A moment bootstrap for the ionic t–V model on the Kekulé honeycomb lattice at n = 1/2

Spinless fermions move on an infinite two-dimensional lattice with sites A, B, C, D, E and F in each cell. Each cell's bonds, with the far end's cell offset in brackets, are of two types:
  α (in hexagons): A–B, A–F, B–C, C–D, D–E, E–F, with t = 1, V = 4
  β (between hexagons): A–D(1,0), B–E(0,1), F–C(1,−1), with t = 0.8, V = 3.2
Each site has three bonds.

  H = Σ_bonds [−t T_ij + V q_i q_j] + Σ_sites ε q_i,

with T_ij = c†_i c_j + h.c. and q_i = n_i − ½. Here ε = −0.25 on A, C and E; ε = 0.25 on B, D and F. There are n = 1/2 fermions per site, or 3 per cell, and e is the ground-state energy per site. Which families of operators raise the lower bound on e most?

Bounds on e are rounded outwards (lower ones down, upper ones up). Gaps and percentages come from the rounded bounds.

For any operators O_a, the matrix ⟨O_a† O_b⟩ is positive semidefinite. The expectation values (moments) of a ground state averaged over the symmetries of H, particle–hole included, obey this. So the least energy of all symmetric moments that do, and that have the given density, is a lower bound, which a sum of squares certifies. Sites are named by position, so B10 is site B of cell (1,0). The equations of motion
  [c(A00), H] = −0.25 c(A00) − [c(B00) + c(F00)] − 0.8 c(D10) + 4 [q(B00) + q(F00)] c(A00) + 3.2 q(D10) c(A00),
  [c(B00), H] = −[c(A00) + c(C00)] + 0.25 c(B00) − 0.8 c(E01) + 4 [q(A00) + q(C00)] c(B00) + 3.2 q(E01) c(B00)
suggest which O to try.

Positive density matrices on single bonds, kept throughout, give e ≥ −2.80557. At that optimum the amplitudes g = ⟨c†_i c_j⟩ around site A have Σg² = 3 × 0.498² ≈ 0.744, above Pauli's limit ⟨n⟩(1 − ⟨n⟩) = 0.544 × 0.456 ≈ 0.248. Operators are taken from windows: those of radius 0 to 4, counted in bonds, around the sites A00 B00 C00 D00 E00 hold 5, 11, 22, 34 and 51 sites. Taking as O every c_i and c†_i in the largest window gives −2.15650. With windows of radius 0, 1, 2, 3 and 4 this bound is −2.47445, −2.19636, −2.16587, −2.15905 and −2.15650.

Upper bounds come from trial states. Uncorrelated sites, filled at random so as to minimize just the on-site terms, have energy −1.525. A Hartree–Fock state with about equal densities on equivalent sites gives e ≤ −1.68594. Separate strips holding 8/9 of the bonds, in matrix-product states of bond dimension 20, give e ≤ −1.66597. A gap is the distance from a lower bound to −1.68594, relative to the energy −1.525 + 1.68594 = 0.16094 gained over the uncorrelated sites.

Each round now tries every remaining family and keeps the best. One-site operators fill the window of radius 4, and the others that of radius 3, which has 40 bonds. Here a pair i, j is a bond; a triple i, j, k is any three connected sites; l is two bonds from i. Adjoints are included. The 7-site ρ is the density matrix of the sites A00 B00 C00 D00 E00 F00 E01. A ground state also has ⟨[H, O]⟩ = 0, which is tried for number-conserving O of low degree whose equation needs no new moments. Trials above a size limit were skipped. Each entry is the rise of the rounded lower bound, in percent of the distance 0.47056 from −2.15650 to the upper bound, and 0 stands for anything under 0.05.
family | new moments at first | round 1 | round 2 | round 3
{n_i, c†_i c_j} | 244 | 92.8 | 0.6 | 0.2
c_i c_j | 53 | 0.5 | 0 | 0
q_i c_j | 349 | 96.7 | 1.2 | kept
q_i q_j | 53 | 0 | 0 | 0
c_i c_j c_k | 171 | 0 | 0 | 0
c_i c_l | 177 | 0 | 0 | 0
q_i c_l | 946 | 0 | not tried | not tried
7-site ρ | 726 | 97.8 | kept | kept
⟨[H, O]⟩ = 0 | 0 | no equations | 0.1 | 0
Most of what q_i c_j offered in round 1 is also supplied by 7-site ρ. Most of what {n_i, c†_i c_j} offered in round 1 is also supplied by 7-site ρ.

In the ladder each row adds to those above it. The last columns are some uncertified means at one optimum. Sums and limits use their unrounded values.
added | moments | largest matrix | seconds for this solve alone | lower bound | gap | q_i on A, C and E | T_ij on α | q_i q_j on α | T_ij on β | q_i q_j on β | Σg² | Pauli's limit
bonds only | 5 | 2 | <0.1 | −2.80557 | 696% | 0.044 | 0.996 | −0.250 | 0.996 | −0.250 | 0.744 | 0.248
c_i | 60 | 51 | <0.1 | −2.15650 | 292% | 0.100 | 0.568 | −0.250 | 0.410 | −0.250 | 0.203 | 0.240
7-site ρ | 786 | 51 | 1 | −1.69644 | 6.5% | 0.431 | 0.273 | −0.221 | 0.210 | −0.217 | 0.048 | 0.064
q_i c_j | 1103 | 131 | 3 | −1.69066 | 2.9% | 0.445 | 0.257 | −0.225 | 0.185 | −0.219 | 0.042 | 0.052
{n_i, c†_i c_j} | 1324 | 132 | 4 | −1.68960 | 2.3% | 0.450 | 0.253 | −0.225 | 0.183 | −0.219 | 0.040 | 0.047

From the bound −1.68960 after round 3, leaving out 7-site ρ costs 0.01009; c_i costs 0.00409; q_i c_j costs 0.00394; {n_i, c†_i c_j} costs 0.00106.

The gap 0.00366 of the best bound splits among the terms of H by the difference of their uncertified means:
term | coefficient per site | mean in the bound | in the best trial state | part of the gap
q_i on A, C and E | −0.125 | 0.45043 | 0.46103 | −0.0013
q_i on B, D and F | 0.125 | −0.45043 | −0.46103 | −0.0013
T_ij on α bonds | −1 | 0.25277 | 0.24127 | 0.0115
q_i q_j on α bonds | 4 | −0.22526 | −0.22711 | −0.0074
T_ij on β bonds | −0.4 | 0.18339 | 0.17250 | 0.0044
q_i q_j on β bonds | 1.6 | −0.21864 | −0.21999 | −0.0022

Result: −1.68960 ≤ e ≤ −1.68594, a gap of 2.3%.